Casimir bounds for a Heisenberg magnet in a field on a graph of five sites and eight bonds

Site i has spin sᵢ and spin vector Sᵢ (ħ = 1). Enclose the lowest eigenvalue E₀ of
  (a) H = 2S₁·S₂ + 2S₁·S₃ + 2S₂·S₃ + S₂·S₄ + S₂·S₅ + S₃·S₄ + S₃·S₅ + 2S₄·S₅ − (3/2)Σᵢ Sᵢᶻ, with all spins 1/2
  (b) H = S₁·S₂ + S₁·S₃ + S₂·S₃ + S₂·S₄ + S₂·S₅ + S₃·S₄ + S₃·S₅ + S₄·S₅ − Σᵢ Sᵢᶻ, with all spins 1/2

Bounds are rounded outwards (lower ones down, upper ones up). Percentages come from the rounded numbers as printed.

(a) Giving each term its own lowest eigenvalue, E₀ ≥ −51/4. Larger blocks can do better, and the addition of angular momenta solves some of them.

If the spins of two groups of sites add up to p ≥ q, the scalar product of their spin vectors is at least −q(p + 1). Two groups of sites whose spins add up to p and q have, at total spin S, a scalar product of at least [S(S+1) − p(p+1) − q(q+1)]/2. When a block's field μ equals one of its allowed values of S, S(S+1)/2 − μS is least there. Allowing single bonds to take shares of the field, write H as the sum of the left sides in
  (5/4)S₁·S₂ ≥ −(5/4)·(1/2)·(3/2) = −15/16
  (3/4)[S₁·S₂ − (S₁ + S₂)ᶻ] ≥ (3/4)[(2 − 2·(3/4))/2 − 1] = −9/16
  (5/4)S₁·S₃ ≥ −15/16
  (3/4)[S₁·S₃ − (S₁ + S₃)ᶻ] ≥ −9/16
  (5/4)S₂·S₃ ≥ −15/16
  (3/4)[S₂·S₃ − (S₂ + S₃)ᶻ] ≥ −9/16
  S₂·S₄ ≥ −(1/2)·(3/2) = −3/4
  S₂·S₅ ≥ −3/4
  S₃·S₄ ≥ −3/4
  S₃·S₅ ≥ −3/4
  (1/2)S₄·S₅ ≥ −(1/2)·(1/2)·(3/2) = −3/8
  (3/2)[S₄·S₅ − (S₄ + S₅)ᶻ] ≥ (3/2)[(2 − 2·(3/4))/2 − 1] = −9/8
The shared terms add up: 5/4 + 3/4 = 2 for S₁·S₂, S₁·S₃, S₂·S₃; −3/4 − 3/4 = −3/2 for S₁ᶻ, S₂ᶻ, S₃ᶻ; 1/2 + 3/2 = 2 for S₄·S₅. So E₀ ≥ −9.

Allowing stars (a site with some of its neighbours), write H as the sum of the left sides in
  (1/2)[S₁·S₂ − (S₁ + S₂)ᶻ] ≥ (1/2)[(2 − 2·(3/4))/2 − 1] = −3/8
  (1/2)[S₁·S₃ − (S₁ + S₃)ᶻ] ≥ −3/8
  (1/2)[S₂·S₃ − (S₂ + S₃)ᶻ] ≥ −3/8
  (3/2)[S₄·S₅ − (S₄ + S₅)ᶻ] ≥ −9/8
  (5/12)S₁·(S₂ + S₃) ≥ −(5/12)·(1/2)·2 = −5/12
  (1/3)[S₁·(S₂ + S₃) − (3/2)(S₁ + S₂ + S₃)ᶻ] ≥ (1/3)[(15/4 − 3/4 − 2)/2 − 9/4] = −7/12
  (3/4)S₂·(S₁ + S₃ + S₄ + S₅) ≥ −(3/4)·(1/2)·3 = −9/8
  (3/4)S₃·(S₁ + S₂ + S₄ + S₅) ≥ −9/8
  (1/4)S₄·(S₂ + S₃ + S₅) ≥ −(1/4)·(1/2)·(5/2) = −5/16
  (1/4)S₅·(S₂ + S₃ + S₄) ≥ −5/16
Here 1/2 + 5/12 + 1/3 + 3/4 = 2 for S₁·S₂, S₁·S₃; −1/2 − 1/2 − (1/3)·(3/2) = −3/2 for S₁ᶻ, S₂ᶻ, S₃ᶻ; 1/2 + 3/4 + 3/4 = 2 for S₂·S₃; 3/2 + 1/4 + 1/4 = 2 for S₄·S₅; 3/4 + 1/4 = 1 for S₂·S₄, S₂·S₅, S₃·S₄, S₃·S₅. So E₀ ≥ −49/8 = −6.125.

Over all pairs of a group with total spin S, Σ Sᵢ·Sⱼ = [S(S+1) − Σ sᵢ(sᵢ+1)]/2. Allowing fully connected groups, write H as the sum of the left sides in
  (3/4)[S₁·S₂ − (S₁ + S₂)ᶻ] ≥ −9/16
  (3/4)[S₁·S₃ − (S₁ + S₃)ᶻ] ≥ −9/16
  (3/4)[S₄·S₅ − (S₄ + S₅)ᶻ] ≥ −9/16
  (5/4)[S₁·S₂ + S₁·S₃ + S₂·S₃] ≥ (5/4)(3/4 − 3·(3/4))/2 = −15/16
  (3/4)[S₂·S₃ + S₂·S₄ + S₂·S₅ + S₃·S₄ + S₃·S₅ + S₄·S₅ − (S₂ + S₃ + S₄ + S₅)ᶻ] ≥ (3/4)[(2 − 4·(3/4))/2 − 1] = −9/8
  (1/4)[S₂·S₄ + S₂·S₅ + S₄·S₅] ≥ (1/4)(3/4 − 3·(3/4))/2 = −3/16
  (1/4)[S₃·S₄ + S₃·S₅ + S₄·S₅] ≥ −3/16
Here 3/4 + 5/4 = 2 for S₁·S₂, S₁·S₃; −3/4 − 3/4 = −3/2 for S₁ᶻ, S₂ᶻ, S₃ᶻ, S₄ᶻ, S₅ᶻ; 3/4 + 3/4 + 1/4 + 1/4 = 2 for S₄·S₅; 5/4 + 3/4 = 2 for S₂·S₃; 3/4 + 1/4 = 1 for S₂·S₄, S₂·S₅, S₃·S₄, S₃·S₅. So E₀ ≥ −33/8 = −4.125. Allowing bipartite blocks (two groups with every bond between them) gains nothing.

For an upper bound, take the state with
  the singlets S₁·S₂ = S₄·S₅ = −3/4
  S₃ᶻ = 1/2
A bond between separate factors of the state gives ⟨Sᵢᶻ⟩⟨Sⱼᶻ⟩. This gives ⟨H⟩ = 2·(−3/4) + 2·(−3/4) − (3/2)·(1/2) = −15/4 = −3.75.

Hence −4.125 ≤ E₀ ≤ −3.75, a gap of 10% of the trial energy's depth below the spectrum's mean (at 0). Numerically (uncertified) E₀ ≈ −3.7500, so the lower bound has all of the slack.

(b) Term by term, E₀ ≥ −17/2.

Allowing single bonds to take shares of the field, write H as the sum of the left sides in
  (1/2)S₁·S₂ ≥ −3/8
  (1/2)[S₁·S₂ − (S₁ + S₂)ᶻ] ≥ −3/8
  (1/2)S₁·S₃ ≥ −3/8
  (1/2)[S₁·S₃ − (S₁ + S₃)ᶻ] ≥ −3/8
  (1/2)S₂·S₃ ≥ −3/8
  (1/2)[S₂·S₃ − (S₂ + S₃)ᶻ] ≥ −3/8
  S₂·S₄ ≥ −3/4
  S₂·S₅ ≥ −3/4
  S₃·S₄ ≥ −3/4
  S₃·S₅ ≥ −3/4
  S₄·S₅ − (S₄ + S₅)ᶻ ≥ (2 − 2·(3/4))/2 − 1 = −3/4
Here 1/2 + 1/2 = 1 for S₁·S₂, S₁·S₃, S₂·S₃; −1/2 − 1/2 = −1 for S₁ᶻ, S₂ᶻ, S₃ᶻ. So E₀ ≥ −6.

Allowing stars, write H as the sum of the left sides in
  (1/2)[S₁·S₂ − (S₁ + S₂)ᶻ] ≥ −3/8
  (1/2)[S₁·S₃ − (S₁ + S₃)ᶻ] ≥ −3/8
  (1/4)[S₂·S₄ − (S₂ + S₄)ᶻ] ≥ (1/4)[(2 − 2·(3/4))/2 − 1] = −3/16
  (1/4)[S₂·S₅ − (S₂ + S₅)ᶻ] ≥ −3/16
  (1/4)[S₃·S₄ − (S₃ + S₄)ᶻ] ≥ −3/16
  (1/4)[S₃·S₅ − (S₃ + S₅)ᶻ] ≥ −3/16
  (1/2)[S₄·S₅ − (S₄ + S₅)ᶻ] ≥ −3/8
  (1/2)S₂·(S₁ + S₃ + S₄ + S₅) ≥ −(1/2)·(1/2)·3 = −3/4
  (1/2)S₃·(S₁ + S₂ + S₄ + S₅) ≥ −3/4
  (1/4)S₄·(S₂ + S₃ + S₅) ≥ −5/16
  (1/4)S₅·(S₂ + S₃ + S₄) ≥ −5/16
Here 1/2 + 1/2 = 1 for S₁·S₂, S₁·S₃, S₂·S₃; −1/2 − 1/2 = −1 for S₁ᶻ; −1/2 − 1/4 − 1/4 = −1 for S₂ᶻ, S₃ᶻ; 1/4 + 1/2 + 1/4 = 1 for S₂·S₄, S₂·S₅, S₃·S₄, S₃·S₅; −1/4 − 1/4 − 1/2 = −1 for S₄ᶻ, S₅ᶻ; 1/2 + 1/4 + 1/4 = 1 for S₄·S₅. So E₀ ≥ −4.

Allowing fully connected groups, write H as the sum of the left sides in
  (1/12)S₁·(S₂ + S₃) ≥ −(1/12)·(1/2)·2 = −1/12
  (1/6)[S₂·(S₁ + S₄) − (3/2)(S₁ + S₂ + S₄)ᶻ] ≥ (1/6)[(15/4 − 3/4 − 2)/2 − 9/4] = −7/24
  (1/6)[S₂·(S₁ + S₅) − (3/2)(S₁ + S₂ + S₅)ᶻ] ≥ −7/24
  (1/12)S₂·(S₁ + S₄ + S₅) ≥ −(1/12)·(1/2)·(5/2) = −5/48
  (1/6)[S₃·(S₁ + S₄) − (3/2)(S₁ + S₃ + S₄)ᶻ] ≥ −7/24
  (1/6)[S₃·(S₁ + S₅) − (3/2)(S₁ + S₃ + S₅)ᶻ] ≥ −7/24
  (1/12)S₃·(S₁ + S₄ + S₅) ≥ −5/48
  (1/2)[S₁·S₂ + S₁·S₃ + S₂·S₃] ≥ (1/2)(3/4 − 3·(3/4))/2 = −3/8
  (1/2)[S₂·S₃ + S₂·S₄ + S₂·S₅ + S₃·S₄ + S₃·S₅ + S₄·S₅ − (S₂ + S₃ + S₄ + S₅)ᶻ] ≥ (1/2)[(2 − 4·(3/4))/2 − 1] = −3/4
  (1/4)[S₂·S₄ + S₂·S₅ + S₄·S₅] ≥ −3/16
  (1/4)[S₃·S₄ + S₃·S₅ + S₄·S₅] ≥ −3/16
Here 1/12 + 1/6 + 1/6 + 1/12 + 1/2 = 1 for S₁·S₂, S₁·S₃; 1/6 + 1/12 + 1/2 + 1/4 = 1 for S₂·S₄, S₂·S₅, S₃·S₄, S₃·S₅; −(1/6)·(3/2) − (1/6)·(3/2) − 1/2 = −1 for S₂ᶻ, S₄ᶻ, S₅ᶻ, S₃ᶻ; −(1/6)·(3/2) − (1/6)·(3/2) − (1/6)·(3/2) − (1/6)·(3/2) = −1 for S₁ᶻ; 1/2 + 1/2 = 1 for S₂·S₃; 1/2 + 1/4 + 1/4 = 1 for S₄·S₅. So E₀ ≥ −71/24 ≥ −2.9584.

Allowing bipartite blocks, write H as the sum of the left sides in
  (1/3)(−S₁ᶻ) ≥ −1/6
  (1/12)[S₁·S₂ − (S₁ + S₂)ᶻ] ≥ (1/12)[(2 − 2·(3/4))/2 − 1] = −1/16
  (1/12)[S₁·S₃ − (S₁ + S₃)ᶻ] ≥ −1/16
  (1/12)[S₄·S₅ − (S₄ + S₅)ᶻ] ≥ −1/16
  (7/12)[S₁·S₂ + S₁·S₃ + S₂·S₃] ≥ (7/12)(3/4 − 3·(3/4))/2 = −7/16
  (5/12)[S₂·S₃ + S₂·S₄ + S₂·S₅ + S₃·S₄ + S₃·S₅ + S₄·S₅ − (S₂ + S₃ + S₄ + S₅)ᶻ] ≥ (5/12)[(2 − 4·(3/4))/2 − 1] = −5/8
  (1/4)[S₂·S₄ + S₂·S₅ + S₄·S₅] ≥ −3/16
  (1/4)[S₃·S₄ + S₃·S₅ + S₄·S₅] ≥ −3/16
  (1/3)[(S₂ + S₃)·(S₁ + S₄ + S₅) − (3/2)(S₁ + S₂ + S₃ + S₄ + S₅)ᶻ] ≥ (1/3)[(15/4 − 2 − 15/4)/2 − 9/4] = −13/12
Here −1/3 − 1/12 − 1/12 − (1/3)·(3/2) = −1 for S₁ᶻ; 1/12 + 7/12 + 1/3 = 1 for S₁·S₂, S₁·S₃; −1/12 − 5/12 − (1/3)·(3/2) = −1 for S₂ᶻ, S₃ᶻ, S₄ᶻ, S₅ᶻ; 1/12 + 5/12 + 1/4 + 1/4 = 1 for S₄·S₅; 7/12 + 5/12 = 1 for S₂·S₃; 5/12 + 1/4 + 1/3 = 1 for S₂·S₄, S₂·S₅, S₃·S₄, S₃·S₅. So E₀ ≥ −23/8 = −2.875.

For an upper bound, take the state with
  S₁ + S₄ + S₅ (spin 3/2) and S₂ + S₃ (spin 1) coupled to spin 1/2 up, with scalar product −5/2 and ⟨S₁ᶻ⟩ = ⟨S₄ᶻ⟩ = ⟨S₅ᶻ⟩ = 5/18, ⟨S₂ᶻ⟩ = ⟨S₃ᶻ⟩ = −1/6
In a group of sites at its largest spin p, Sᵢ acts as sᵢ/p times the group's spin, and an inner bond gives sᵢsⱼ. The moments follow from a rule: if spins p and q are coupled to total spin S with Sᶻ = S, the first has the mean z component [S(S+1) + p(p+1) − q(q+1)]/(2S + 2). This gives ⟨H⟩ = −5/12 − 5/12 + 1/4 − 5/12 − 5/12 − 5/12 − 5/12 + 1/4 − 1/2 = −5/2 = −2.5.

Hence −2.875 ≤ E₀ ≤ −2.5, a gap of 15% of the trial energy's depth below the spectrum's mean (at 0). Numerically E₀ ≈ −2.5000, so the lower bound has all of the slack.